Weighted clusters for the transverse-field Ising ferromagnet on the bond-decorated face-centred cubic lattice, h = 2.5

Spins 1/2 with Pauli matrices X, Y, Z sit on the infinite face-centred cubic lattice with an extra site on every bond. Its 3D cell has seven sites (A, B1 to B6), and B1(0,−1,−1) is B1 shifted by (0,−1,−1) cells. Each cell's twelve bonds are equivalent, with J = −1: A–B1, A–B1(0,−1,−1), A–B2, A–B2(0,−1,0), A–B3, A–B3(−1,0,−1), A–B4, A–B4(−1,1,0), A–B5, A–B5(0,0,1), A–B6, A–B6(1,0,0).
H = Σ J ZᵢZⱼ − h Σ Xᵢ counts each bond once, with h = 2.5. Bound the ground-state energy per site, e.

Bounds are rounded outwards (lower ones down, upper ones up). Unless stated otherwise, gaps and percentages come from the printed numbers.

Let z be the mean of ⟨ZZ⟩ over the bonds and x(A), x(B) those of ⟨X⟩ over each letter's sites. Then e = −(12/7)z − (5/14)x(A) − (15/7)x(B). A site's X term anticommutes with its half of its bonds, of norm 6 at an A site and 1 at a B site. Their squares add, so e ≥ −(1/7)√(2.5² + 6²) − (6/7)√(2.5² + 1²) ≥ −3.2365.

Any state bounds e from above. These repeat a unit along the given cell vectors, perhaps with commuting or disjoint gates on top, so that interval arithmetic can evaluate them on the infinite lattice.
optimized unit | repeated by | e ≤
seven unentangled spins | (1,0,0) (0,1,0) (0,0,1) | −2.8031
seven spins with 12 commuting gates exp(−iθSᶻSᶻ), one a bond, in local axes | (1,0,0) (0,1,0) (0,0,1) | −2.8099
one 15-site and one 13-site cluster | (1,1,1) (1,0,2) (1,−1,−1) | −2.8068
one 15-site and one 13-site cluster joined by four 4-site gates | (1,1,1) (1,0,2) (1,−1,−1) | −2.8090

For Anderson's cluster bound, spread one cell's total couplings, −12 for z, −2.5 for x(A) and −15 for x(B), over the matching terms in a cluster, to make an operator W. Averaged over its symmetry copies, ⟨W⟩ = 7e in the ground state, so e ≥ λ/7 for its lowest eigenvalue λ. The weights can be tuned, and other terms added with weights that cancel over equivalent places, since neither changes that average. These are six of 47 clusters tried with tuned weights, each the best trade-off of bound and simplicity in its size range, except IV, picked as a weaker contrast:
I, a bond with two of its twelve neighbours and one further site: A, B1, A(0,1,1), B1(0,−1,−1), A(0,−1,−1)
II, a bond with three of its twelve neighbours and two further sites: A, B1, A(0,1,1), B6, B6(1,0,0), A(1,0,0), A(−1,0,0)
III, a bond with four of its twelve neighbours and two further sites: A, B1, A(0,1,1), B1(0,−1,−1), B6, B6(1,0,0), A(1,0,0), A(−1,0,0)
IV, A with eight of its twelve neighbours: A, B2, B3, B5(0,0,1), B4(−1,1,0), B4, B5, B2(0,−1,0), B3(−1,0,−1)
V, a bond with nine of its twelve neighbours: A, B1, A(0,1,1), B2, B3, B5(0,0,1), B4(−1,1,0), B4, B5, B2(0,−1,0), B3(−1,0,−1)
VI, a bond with ten of its twelve neighbours and one further site: A, B1, A(0,1,1), B1(0,−1,−1), A(0,−1,−1), B2, B3, B5(0,0,1), B4(−1,1,0), B4, B5, B2(0,−1,0), B3(−1,0,−1)

The table has certified lower bounds on e, with the number of free weights in brackets. The gap is from a row's best bound to the best trial state's energy, relative to that energy's magnitude, 2.8099.
cluster | sites | bonds | equal weights | tuned weights | added pair terms | added three-site terms | gap | seconds
I | 5 | 4 | −2.8750 | −2.8623 (2) | −2.8623 (4) | −2.8623 (6) | 1.9% | <0.1
II | 7 | 6 | −2.8694 | −2.8457 (6) | −2.8457 (18) | −2.8457 (52) | 1.3% | 0.4
III | 8 | 7 | −2.8916 | −2.8410 (8) | −2.8386 (34) | −2.8359 (155) | 0.93% | 3
IV | 9 | 8 | −2.8629 | none free | −2.8629 (3) | −2.8629 (10) | 1.9% | 0.2
V | 11 | 10 | −2.9094 | −2.8330 (6) | −2.8320 (36) | −2.8320 (201) | 0.79% | 5
VI | 13 | 12 | −2.9201 | −2.8246 (4) | −2.8224 (26) | not run | 0.44% | 6
On VI, tuned weights close 87% of the gap from −2.9201 and added pair terms 2.0%. The 8 sites of III beat the 9 of IV by 0.027.

Number the sites of III from 1 to 8. Each row's terms share its weight evenly.
for | terms | equal weight | mean in a ground state of that W | tuned weight
z | 1–2 | −12/7 | 0.538 | −2.3
z | 1–4 | −12/7 | 0.394 | −0.8
z | 1–5, 1–6 | −24/7 | 0.538 | −4.5
z | 2–3 | −12/7 | 0.521 | −1.5
z | 5–8, 6–7 | −24/7 | 0.521 | −2.9
x(A) | 1 | −0.625 | 0.437 | −1.9
x(A) | 3 | −0.625 | 0.732 | −0.2
x(A) | 7, 8 | −1.25 | 0.732 | −0.4
x(B) | 2 | −3.75 | 0.803 | −4.8
x(B) | 4 | −3.75 | 0.919 | −0.9
x(B) | 5, 6 | −7.5 | 0.803 | −9.3
Equal weights let x(B) be 0.803 on site 5 but 0.919 on the equivalent site 4. Tuning gives these two terms the weights −4.7 and −0.90, and both means become 0.833 in a mixture of the tuned W's lowest states. With these rounded weights, interval Cholesky factorization proves W ≥ −19.8875, so e ≥ −2.8411. The table's −2.8410 comes from a separate certificate, with the weights tuned to seven decimals.

That optimum still tells apart operators that the lattice makes equivalent. Added terms equalize the sets (a) and (b) in turn, each the best of up to four tried, using three of the 26 further free weights.
set | added terms | mean just before its turn | weight
(a) | Z₂Z₇, Z₂Z₈ | 0.438 | −0.203
(a) | Z₃Z₅, Z₃Z₆ | 0.438 | −0.238
(a) | Z₄Z₇, Z₄Z₈ | 0.470 | 0.441
(b) | Y₃Y₄ | −0.113 | −0.09
(b) | Y₅Y₇, Y₆Y₈ | −0.012 | 0.09
The eleven earlier weights are now −2.275, −0.607, −4.532, −1.567, −3.019, −1.789, −0.33, −0.381, −5.116, −0.021, −9.863. With this rounding, W ≥ −19.8738, so e ≥ −2.8392, a gain of 0.0019. With unrounded weights, the two steps bring 60% and 40% of the gain. The table's −2.8386 comes from a separate certificate, with all 34 free weights tuned to seven decimals.

The best lower bound is the table's entry for VI with added pair terms, whose certificate isn't printed. So −2.8224 ≤ e ≤ −2.8099, which is 0.0068 to 0.0193 below the unentangled state's −2.8031. Quantum Monte Carlo on 1512 sites at temperature 1/10 gives an uncertified −2.8113 ± 0.0006.
uncertified mean | optimum of cluster VI | best trial state | difference × coefficient in e
z | 0.5221 | 0.5565 | −0.0590
x(A) | 0.4414 | 0.3646 | 0.0274
x(B) | 0.8258 | 0.8054 | 0.0437
The last column adds up to 0.0121, which differs from cluster VI's gap of 0.0125 owing to rounding.

Retuning cluster V, without added terms, at other values of h gives these bounds, beside its uncertified means:
h | e ≥ | z | x(A) | x(B)
1 | −1.9236 | 0.89 | 0.10 | 0.45
1.5 | −2.1614 | 0.78 | 0.17 | 0.61
2 | −2.4672 | 0.65 | 0.30 | 0.74
3 | −3.2477 | 0.38 | 0.65 | 0.90
3.5 | −3.6944 | 0.29 | 0.77 | 0.94
4.5 | −4.6356 | 0.19 | 0.89 | 0.97
Used as a trial state at another h, the original ground state has energy e + (−(1/7)x(A) − (6/7)x(B))(h − 2.5), which can't be below that row's bound. Since e ≤ −2.8099, h = 3 gives (1/7)x(A) + (6/7)x(B) ≤ (−3.2477 + 2.8099)/(−0.5) ≤ 0.876 and h = 2 gives (1/7)x(A) + (6/7)x(B) ≥ (−2.4672 + 2.8099)/0.5 ≥ 0.685.